6 to 18 fermions held together by a power-law potential in one dimension

N identical fermions move in the one-dimensional continuum at zero total momentum, with H = Σpᵢ²/2m + Σv(rᵢⱼ) over all pairs and v(r) = r^(3/2). Units are ħ = m = 1. They have three spin states. Bound the bottom E of the spectrum when these hold 2 + 2 + 2, 5 + 5 + 4 or 6 + 6 + 6 particles.

Bounds are rounded outwards (lower ones down, upper ones up), with each boson energy in the summary rounded up. Gaps come from the printed numbers.

Pairs. At zero total momentum H is the sum over pairs of ap² + v with a = 2/N (Hall–Post), so an even pair is above that operator's lowest even level, and an odd pair above its lowest odd one. Even pairs outnumber odd ones by at most Σ(column − row) over the Young diagram whose columns are the spin populations.
Stars. H is also half the sum, over each choice of a central particle, of the others moving independently around it in ap² + v with a = 1/(N − 1) (Lévy-Leblond). They must fill its levels by Pauli's rule. Let Fₙ be the sum of the lowest n, and F′ₙ the same for particles that must vanish at the centre, which see each odd level twice. A spin state with n particles then contributes [(N − n)Fₙ + nF′ₙ₋₁]/2.
Upper bounds come from determinants of oscillator orbitals, the lowest being exp(−r²/2s). With Q quanta, their internal kinetic energy is (Q + (1/2)(N − 1))/2s, and their potential energy is a sum of Talmi integrals Iₖ, the means of v in the densities r²ᵏ exp(−r²/2s). As v is concave in r², any tangent α + λr² lies above it, and that solvable problem bounds E from the same side (envelope theory).

N = 2 + 2 + 2. At a = 1/3 the even and odd levels are at least 0.625 and 1.691. The diagram gives 3, so at least 6 of the 15 pairs are odd, and E ≥ 9 × 0.625 + 6 × 1.691 ≥ 15.77. At a = 1/5 the lowest states are at or above 0.502, 1.358 and 2.095, so E ≥ 6 F₂ + 3 F′₁ = 6 × 1.860 + 3 × 1.358 ≥ 15.23. The determinant has Q = 3 and ⟨H⟩ = 2.75/s + (33/4)I₀ + (9/2)I₁ + (9/4)I₂. At s = 0.342, I₀, I₁, … ≈ 0.38463, 0.96156, 1.4423, so ⟨H⟩ ≈ 8.04 + 10.75 and E ≤ 18.79. The tangent at r = 0.837 has α ≈ 0.1914 and λ ≈ 0.8198, so E ≤ 15α + 5.5√(12λ) ≤ 20.13.

N = 5 + 5 + 4. At a = 1/7 the even and odd levels are at least 0.434 and 1.176. The diagram gives −13, so at least 52 of the 91 pairs are odd, and E ≥ 39 × 0.434 + 52 × 1.176 ≥ 78.0. At a = 1/13 the lowest states are at or above 0.333, 0.902, 1.391, 1.860, 2.306 and 2.740, so E ≥ 9 F₅ + 5 F′₄ + 5 F₄ + 2 F′₃ = 9 × 6.792 + 5 × 5.524 + 5 × 4.486 + 2 × 3.664 ≥ 118.5. The determinant has Q = 26 and ⟨H⟩ ≈ 16.25/s + 269.2 s^(3/4). At s = 0.237, ⟨H⟩ ≈ 68.57 + 91.44 and E ≤ 160.1. The tangent at r = 1.05 has α ≈ 0.2690 and λ ≈ 0.7319, so E ≤ 91α + 32.5√(28λ) ≤ 171.7.

N = 6 + 6 + 6. At a = 1/9 the even and odd levels are at least 0.390 and 1.056. The diagram gives −27, so at least 90 of the 153 pairs are odd, and E ≥ 63 × 0.390 + 90 × 1.056 ≥ 119.6. At a = 1/17 the lowest states are at or above 0.297, 0.804, 1.240, 1.658, 2.055, 2.442 and 2.818, so E ≥ 18 F₆ + 9 F′₅ = 18 × 8.496 + 9 × 7.366 ≥ 219.2. The determinant has Q = 45 and ⟨H⟩ ≈ 26.75/s + 537.0 s^(3/4). At s = 0.212, ⟨H⟩ ≈ 126.2 + 167.8 and E ≤ 294.0. The tangent at r = 1.12 has α ≈ 0.2963 and λ ≈ 0.7087, so E ≤ 153α + 53.5√(36λ) ≤ 315.6.

Summary. The first bound puts every pair in the even level. The gap is between the best lower bound and the upper one, relative to the trial state's kinetic energy.
N | no Pauli rule | parity | stars | upper bound | gap
2 + 2 + 2 | 9.37 | 15.77 | 15.23 | 18.79 | 38% (parity)
5 + 5 + 4 | 39.4 | 78.0 | 118.5 | 160.1 | 61% (stars)
6 + 6 + 6 | 59.6 | 119.6 | 219.2 | 294.0 | 59% (stars)
Subtracting the energy of a Gaussian state of as many bosons proves that antisymmetry costs at least 15.77 − 9.40 = 6.37 for N = 6, 118.5 − 39.7 = 78.8 for N = 14 and 219.2 − 59.9 = 159.3 for N = 18.